Covering a molecule with small reduced density matrices: two N–H σ bonds and one lone pair of cyclopropylamine with its N–H5 and N–H6 bonds stretched to 2.40 Å

Cyclopropylamine (C₃H₇N, SMILES NC1CC1, with its heavy atoms numbered from the left), with its N–H5 and N–H6 bonds stretched from 1.01 to 2.40 Å. We keep 6 electrons in 5 atom-centred combinations of RHF/cc-pVDZ orbitals, and freeze the other 26. They are 1 = sp(N), 2 = p(N→H5), 3 = s(H5), 4 = p(N→H6), 5 = s(H6).

H = Σ h_pq E_pq + ½ Σ (pq|rs)(E_pq E_rs − δ_qr E_ps), where E_pq = a_p†a_q + b_p†b_q, and a and b annihilate up and down electrons. Our bounds are for this finite model, defined by these rounded integrals, with h_pq = h_qp, (pq|rs) = (qp|rs) = (rs|pq) and all others zero. Repulsion integrals under 2 were replaced by their mean field. All energies are in millihartree.
h11 = −3053, h22 = −2642, h33 = −1510, h44 = −2620, h55 = −1502, h12 = −66, h13 = −13, h14 = −68, h15 = −12, h23 = 4, h24 = 3, h25 = −9, h34 = −10, h35 = −2, h45 = −8
(11|11) = 785, (11|22) = 639, (11|33) = 225, (11|44) = 634, (11|55) = 227, (22|22) = 677, (22|33) = 245, (22|44) = 600, (22|55) = 218, (33|33) = 590, (33|44) = 217, (33|55) = 139, (44|44) = 667, (44|55) = 243, (55|55) = 583
(12|12) = 101, (14|14) = 100, (23|23) = 5, (24|24) = 34, (45|45) = 5
(11|12) = −11, (11|13) = −3, (11|14) = −11, (11|15) = −3, (11|23) = −23, (11|24) = −8, (11|25) = 4, (11|34) = 3, (11|45) = −20, (22|12) = 21, (22|14) = 2, (22|15) = −2, (22|23) = −21, (22|24) = −2, (22|25) = 4, (22|34) = 3, (22|45) = −18, (33|12) = 29, (33|13) = −4, (33|14) = −4, (33|23) = −13, (33|35) = 2, (44|14) = 21, (44|23) = −20, (44|24) = −2, (44|25) = 4, (44|34) = 4, (44|45) = −18, (55|12) = −6, (55|14) = 29, (55|15) = −3, (55|23) = −2, (55|35) = 2, (55|45) = −10
(12|13) = −6, (12|14) = −4, (12|23) = 3, (12|24) = 7, (14|15) = −5, (14|24) = 7, (14|25) = −2, (14|45) = 3, (23|45) = 2, (24|25) = −2, (24|34) = −2

We want to raise a lower bound on the energy E of the lowest singlet by treating small clusters of orbitals exactly. Which clusters should they be, and how much does it matter that they agree where they overlap? The variational 2-RDM (two-electron reduced density matrix) lower bound, or bootstrap, is a semidefinite program. Its unknowns are the one- and two-body moments (expectation values), and it minimizes ⟨H⟩ under conditions that the true state meets. The moments that it finds, the minimizer, need not be those of any state. They can be taken real, and averaged over spin rotations. We start with the sum rules ⟨N⟩ = 6, ⟨E_pq N⟩ = 6⟨E_pq⟩ and ⟨S²⟩ = 0, and with ⟨O†O⟩ ≥ 0 for every O that removes two electrons (the P condition), adds two (Q) or moves one (G). At each step we try several further conditions, and keep the cheapest that gains at least three quarters as much as the best.

For orbital 1, say, α1 = a1†a1, β1 = b1†b1, α1′ = 1 − α1, n1 = E11, m1 = 2 − n1, q1 = n1 − 1, S1 is its spin, and z1 and s1 project on zero and single occupation. A configuration lists the number of electrons in each orbital. The upper bound comes from a trial state, here the lowest singlet eigenvector, at −8802.796. Its main configurations, with their weights rounded down, are 21111 80.1%, 21102 5.3%, 20211 5.2%, 21120 3.4%, 22011 3.2%, 12111 0.59%. Numbers are computed in floating point unless they are called proved. Proved bounds are rounded outwards. Unproved energies and gains can be off by 1 in their last digit, as we round them so that they add up. Working uses the printed numbers, an expectation value given without working uses the unrounded moments, and a 0 may be a small number rounded.

Step 1. P, Q and G give −8809.520, which leaves a gap of 6.724. We show a few of the moments, rounded, in units of 10⁻⁴. We mostly pick ones that differ a lot from the trial state's, or that a test below depends on.
moment | meaning | trial state | minimizer
S2·S3 | spin correlation of p(N→H5) and s(H5) | −6261 | −6577
S2·S4 | spin correlation of p(N→H5) and p(N→H6) | 1361 | 1469
S2·S5 | spin correlation of p(N→H5) and s(H6) | −1817 | −1591
S3·S4 | spin correlation of s(H5) and p(N→H6) | −1823 | −1595
S4·S5 | spin correlation of p(N→H6) and s(H6) | −6254 | −6568
E32 | an electron from p(N→H5) to s(H5) | 5647 | 5715
E54 | an electron from p(N→H6) to s(H6) | 5721 | 5782
Against the trial state, the minimizer changes the terms of H that move no electrons by −1.39. Among the others, it saves most on moving an electron from p(N→H5) to s(H5) (−1.85), then an electron from p(N→H6) to s(H6) (−1.71), then a pair from sp(N) to p(N→H6) (−0.79).

Erdahl's T1 condition is ⟨O†O + OO†⟩ ≥ 0 for any sum O of products of three annihilators. The three-body terms cancel. T2 is like T1, but for products of a creator followed by two annihilators. The negative eigenvalues of the whole T1 matrix, over spin orbitals, add up to −3089 in those units, with most weight on products of the orbitals 345 (17%), 234 (17%), 235 (17%) and 245 (17%). Those of T2 add up to −18386, led by 4†45 (4%), 2†23 (4%), 3†23 (4%) and 5†45 (4%).

To find the numbered tests, we scan thousands of simple inequalities at the minimizer, and pick a few that it breaks, favouring short ones with a large estimated gain.

(1) This tests the spins and occupations of p(N→H5), s(H5) and s(H6) with the T1 operators u = a2a3b5 and v = a2b3a5, writing (u,v) for ⟨u†v + vu†⟩.
(u,u) = ⟨α2α3β5 + α2′α3′β5′⟩ = ⟨¼ + ¼ q2q3 + ¼ q2q5 + ¼ q3q5 + ⅓ S2·S3 − ⅓ S2·S5 − ⅓ S3·S5⟩ = 2500 + ¼(−977) + ¼(160) + ¼(−151) + ⅓(−6577) − ⅓(−1591) − ⅓(1477) ≈ 104
(v,v) = ⟨α2β3α5 + α2′β3′α5′⟩ = ⟨¼ + ¼ q2q3 + ¼ q2q5 + ¼ q3q5 − ⅓ S2·S3 + ⅓ S2·S5 − ⅓ S3·S5⟩ = 2500 + ¼(−977) + ¼(160) + ¼(−151) − ⅓(−6577) + ⅓(−1591) − ⅓(1477) ≈ 3428
(u,v) = ⟨−a3†b5†b3a5⟩ = ⟨⅔ S3·S5⟩ = ⅔(1477) ≈ 985
For O = 4u − v, (O,O) = 16(104) + 3428 − 8(985) = −2788, which is impossible. The trial state gives 1066.

(2) W = 5 S2·S3 − 3 S2·S4 vanishes unless p(N→H5) has an unpaired electron. If only orbital 3 has one too, W ≥ −15/4, and if only 4 has, W ≥ −¾. If both have, W is ½ in the quartet and −4 or 3 in the doublets. So W ≥ −4 s2.
⟨4 s2 + 5 S2·S3 − 3 S2·S4⟩ = 4(8915) + 5(−6577) − 3(1469) = −1632, which is impossible. The trial state gives 392.

We can ask that a few orbitals have a positive reduced density matrix, with only the electron numbers and spins that the other orbitals can complete. Its higher moments are new unknowns, shared with any other condition on those orbitals.
A condition's cost is its number of Lagrange multipliers: one for an equation or inequality, and r(r + 1)/2 for each spin block with r rows, which makes 1000 for P, Q and G. Its least eigenvalue is that of its matrix at the current minimizer, in the moments' units, with a row for each distinct product of operators. Its gain is the rise in the bound when we add it and solve again. A density matrix has a row for each allowed state. Higher moments are chosen to make the least eigenvalue as large as possible, even where kept conditions share them.
We rank the small sets of orbitals by an estimate of their gain, and try the leading ones and a few others.
condition | cost | least eigenvalue | gain
density matrix of {2,3,4} | 91 | −38 | 2.148
density matrix of {2,3,5} | 91 | −39 | 2.240
density matrix of {2,4,5} | 91 | −38 | 2.043
density matrix of {3,4,5} | 91 | −40 | 2.156
We keep the density matrix of {2,3,5}, and the gap falls to 4.484.

T2′ extends T2 by letting each of its two squares add its own single annihilators, on any of the same orbitals, to O. Braces limit O to some orbitals. Doublet or quartet limits O to that spin.
How much of that density matrix was needed? Each of these follows from it, and is tried in its place.
condition | cost | least eigenvalue | gain | part of its gain
T1 on {2,3,5} | 37 | −227 | 1.067 | 48%
quartet T2 on {2,3,5} | 45 | −163 | 1.289 | 58%
density matrices of {2,3}, {2,5} and {3,5} | 45 | 0.29 | 0.000 | 0%
T2′ on {2,3,5} | 606 | −364 | 1.685 | 75%
T1 on {2,3,5} plus T2′ on {2,3,5} | 643 | – | 1.685 | 75%

Step 2.
moment | meaning | trial state | minimizer
q3 | excess electrons in s(H5) | 204 | 291
q5 | excess electrons in s(H6) | 202 | 287
q2q3 | excess electrons in p(N→H5) times excess electrons in s(H5) | −956 | −1012
E54 | an electron from p(N→H6) to s(H6) | 5721 | 5748
E21E31 | electrons from sp(N) to p(N→H5) and from sp(N) to s(H5) | 386 | 594

(3) This tests the amplitude for moving two electrons from sp(N) to p(N→H5) and s(H5) with the T1 operators u = a2a3b3, v = a1a2b2 and w = a1b1a3.
(u,u) = ⟨α2α3β3 + α2′α3′β3′⟩ = ⟨½ − ½ s3 + ½ q2q3⟩ = 5000 − ½(8968) + ½(−1012) = 10
(v,v) = ⟨α1α2β2 + α1′α2′β2′⟩ = ⟨½ + ½ q2 − ½ s2 − ½ m1q2⟩ = 5000 + ½(−203) − ½(8875) − ½(114) = 404
(w,w) = ⟨α1β1α3 + α1′β1′α3′⟩ = ⟨½ − ½ m1 + ½ q3 + z1 − ½ m1q3⟩ = 5000 − ½(194) + ½(291) + 39 − ½(33) = 5071
(u,v) = ⟨−a3†b3†b2a1⟩ = ⟨−½ E31E32⟩ = −½(56) = −28
(u,w) = ⟨−a2†b3†b1a1⟩ = ⟨−½ E21E31⟩ = −½(594) = −297
(v,w) = ⟨−a2†b2†b1a3⟩ = ⟨−½ E21E23⟩ = −½(269) = −134.5
For O = 18u + 2v + w, (O,O) = 324(10) + 4(404) + 5071 + 72(−28) + 36(−297) + 4(−134.5) = −3319, which is impossible. The trial state gives 1418.

An independent density matrix keeps its higher moments to itself, which matters only if it has two or more orbitals in common with another.
condition | cost | least eigenvalue | gain if independent | gain
density matrix of {1,2,3} | 91 | −1.9 | 0.273 | 0.303
density matrix of {1,2,4} | 91 | −0.67 | – | 0.090
density matrix of {2,3,4} | 91 | −3.8 | 0.100 | 0.109
density matrix of {2,4,5} | 91 | −11 | 1.298 | 1.802
density matrix of {3,4,5} | 91 | −16 | 1.438 | 2.099
We keep the density matrix of {3,4,5}, and the gap falls to 2.385.

Step 3.
moment | meaning | trial state | minimizer
q2q3 | excess electrons in p(N→H5) times excess electrons in s(H5) | −956 | −971
S2·S5 | spin correlation of p(N→H5) and s(H6) | −1817 | −1740
S3·S5 | spin correlation of s(H5) and s(H6) | 1376 | 1302
E41² | a pair from sp(N) to p(N→H6) | −137 | −193
E21E31 | electrons from sp(N) to p(N→H5) and from sp(N) to s(H5) | 386 | 546

The negative eigenvalues of T1 add up to −593, led by 233 (10%), 455 (9%), 445 (8%) and 234 (8%). Those of T2 add up to −3690, led by 4†23 (4%), 2†45 (4%), 4†45 (4%) and 2†23 (4%).

(4) This tests the amplitude for moving two electrons from sp(N) to p(N→H5) and s(H5) with the T1 operators u = a2a3b3 and v = a1b1a3.
(u,u) = ⟨α2α3β3 + α2′α3′β3′⟩ = ⟨½ − ½ s3 + ½ q2q3⟩ = 5000 − ½(9020) + ½(−971) = 4.5
(v,v) = ⟨α1β1α3 + α1′β1′α3′⟩ = ⟨½ − ½ m1 + ½ q3 + z1 − ½ m1q3⟩ = 5000 − ½(188) + ½(216) + 34 − ½(30) = 5033
(u,v) = ⟨−a2†b3†b1a1⟩ = ⟨−½ E21E31⟩ = −½(546) = −273
For O = 19u + v, (O,O) = 361(4.5) + 5033 + 38(−273) = −3716.5, which is impossible. The trial state gives 1502.

condition | cost | least eigenvalue | gain if independent | gain
density matrix of {1,2,3} | 91 | −2.1 | 0.432 | 0.498
density matrix of {1,3,4} | 91 | −0.69 | 0.041 | 0.078
density matrix of {1,4,5} | 91 | −1.5 | 0.343 | 0.400
density matrix of {2,4,5} | 91 | −3.1 | 0.167 | 0.210
The last addition has raised the gain of the density matrix of {1,2,3} from 0.303 to 0.498. We keep the density matrix of {1,2,3}, and the gap falls to 1.887.

Step 4.
moment | meaning | trial state | minimizer
q4q5 | excess electrons in p(N→H6) times excess electrons in s(H6) | −980 | −990
S2·S5 | spin correlation of p(N→H5) and s(H6) | −1817 | −1731
S3·S4 | spin correlation of s(H5) and p(N→H6) | −1823 | −1732
E32E54 | electrons from p(N→H5) to s(H5) and from p(N→H6) to s(H6) | 2788 | 1587
E41E51 | electrons from sp(N) to p(N→H6) and from sp(N) to s(H6) | 363 | 474
Against the trial state, the minimizer changes the terms of H that move no electrons by +0.76. Among the others, it saves most on moving two electrons from p(N→H5) and p(N→H6) to s(H5) and s(H6) (−0.48), then a pair from sp(N) to p(N→H6) (−0.40), then a pair from sp(N) to p(N→H5) (−0.31).

(5) This tests the amplitude for moving two electrons from sp(N) to p(N→H6) and s(H6) with the T1 operators u = a4a5b5, v = a1b1a5 and w = a1a5b5.
(u,u) = ⟨α4α5β5 + α4′α5′β5′⟩ = ⟨½ − ½ s5 + ½ q4q5⟩ = 5000 − ½(8997) + ½(−990) = 6.5
(v,v) = ⟨α1β1α5 + α1′β1′α5′⟩ = ⟨½ − ½ m1 + ½ q5 + z1 − ½ m1q5⟩ = 5000 − ½(176) + ½(206) + 27 − ½(21) = 5031.5
(w,w) = ⟨α1α5β5 + α1′α5′β5′⟩ = ⟨½ + ½ q5 − ½ s5 − ½ m1q5⟩ = 5000 + ½(206) − ½(8997) − ½(21) = 594
(u,v) = ⟨−a4†b5†b1a1⟩ = ⟨−½ E41E51⟩ = −½(474) = −237
(u,w) = ⟨−a4†a1 + a4†a1α5 + a4†a1β5⟩ = ⟨½ E41q5⟩ = ½(−72) = −36
(v,w) = ⟨b5†b1α1′ − b5†b1α5⟩ = ⟨−½ E51n5 + ½ E51m1⟩ = −½(212) + ½(28) = −92
For O = 20u + v + w, (O,O) = 400(6.5) + 5031.5 + 594 + 40(−237) + 40(−36) + 2(−92) = −2878.5, which is impossible. The trial state gives 2235.

condition | cost | least eigenvalue | gain if independent | gain
density matrix of {1,4,5} | 91 | −1.5 | 0.359 | 0.394
density matrix of {2,3,4} | 91 | −2.2 | 0.100 | 0.134
density matrix of {2,4,5} | 91 | −2.6 | 0.173 | 0.260
We keep the density matrix of {1,4,5}, and the gap falls to 1.493.

Step 5.
moment | meaning | trial state | minimizer
S2·S5 | spin correlation of p(N→H5) and s(H6) | −1817 | −1742
S3·S4 | spin correlation of s(H5) and p(N→H6) | −1823 | −1749
S3·S5 | spin correlation of s(H5) and s(H6) | 1376 | 1329
E23E54 | electrons from s(H5) to p(N→H5) and from p(N→H6) to s(H6) | 4020 | 3357
E32E54 | electrons from p(N→H5) to s(H5) and from p(N→H6) to s(H6) | 2788 | 1612

The negative eigenvalues of T1 add up to −451, led by 455 (9%), 223 (8%), 245 (8%) and 233 (8%). Those of T2 add up to −2824, led by 2†45 (4%), 2†23 (4%), 4†45 (4%) and 3†45 (4%).

condition | cost | least eigenvalue | gain if independent | gain
density matrix of {1,2,4} | 91 | −0.01 | 0.000 | 0.005
density matrix of {1,2,5} | 91 | −0.07 | 0.001 | 0.025
density matrix of {1,3,4} | 91 | 0 | 0.000 | 0.015
density matrix of {2,3,4} | 91 | −1.3 | 0.062 | 0.112
density matrix of {2,4,5} | 91 | −1.5 | 0.104 | 0.182
We keep the density matrix of {2,4,5}, and the gap falls to 1.311.

These five additions cost 455. Leaving out each addition in turn would lose 2.514, 0.458, 0.464, 0.316 and 0.182. For comparison, P, Q and G would leave 1.206 with the density matrices of all triples at a cost of 910, or 2.876 with all of T1 at a cost of 875, or 0.885 with all of T2′ at a cost of 10455.

For the conditions that we kept, the Lagrange multipliers write H as a constant plus terms with nonnegative expectation values (a sum-of-squares certificate, too long to print). Rounding them and the trial state, checking in exact arithmetic and rounding the result outwards proves −8804.108 ≤ E ≤ −8802.795.
Evaluating the certificate in the trial state shows where the remaining gap is, rounded so as to add up: 0.061 in P, 0.393 in Q, 0.599 in G, 0.058 in the density matrix of {2,3,5}, 0.047 in the density matrix of {3,4,5}, 0.042 in the density matrix of {1,2,3}, 0.034 in the density matrix of {1,4,5} and 0.077 in the density matrix of {2,4,5}.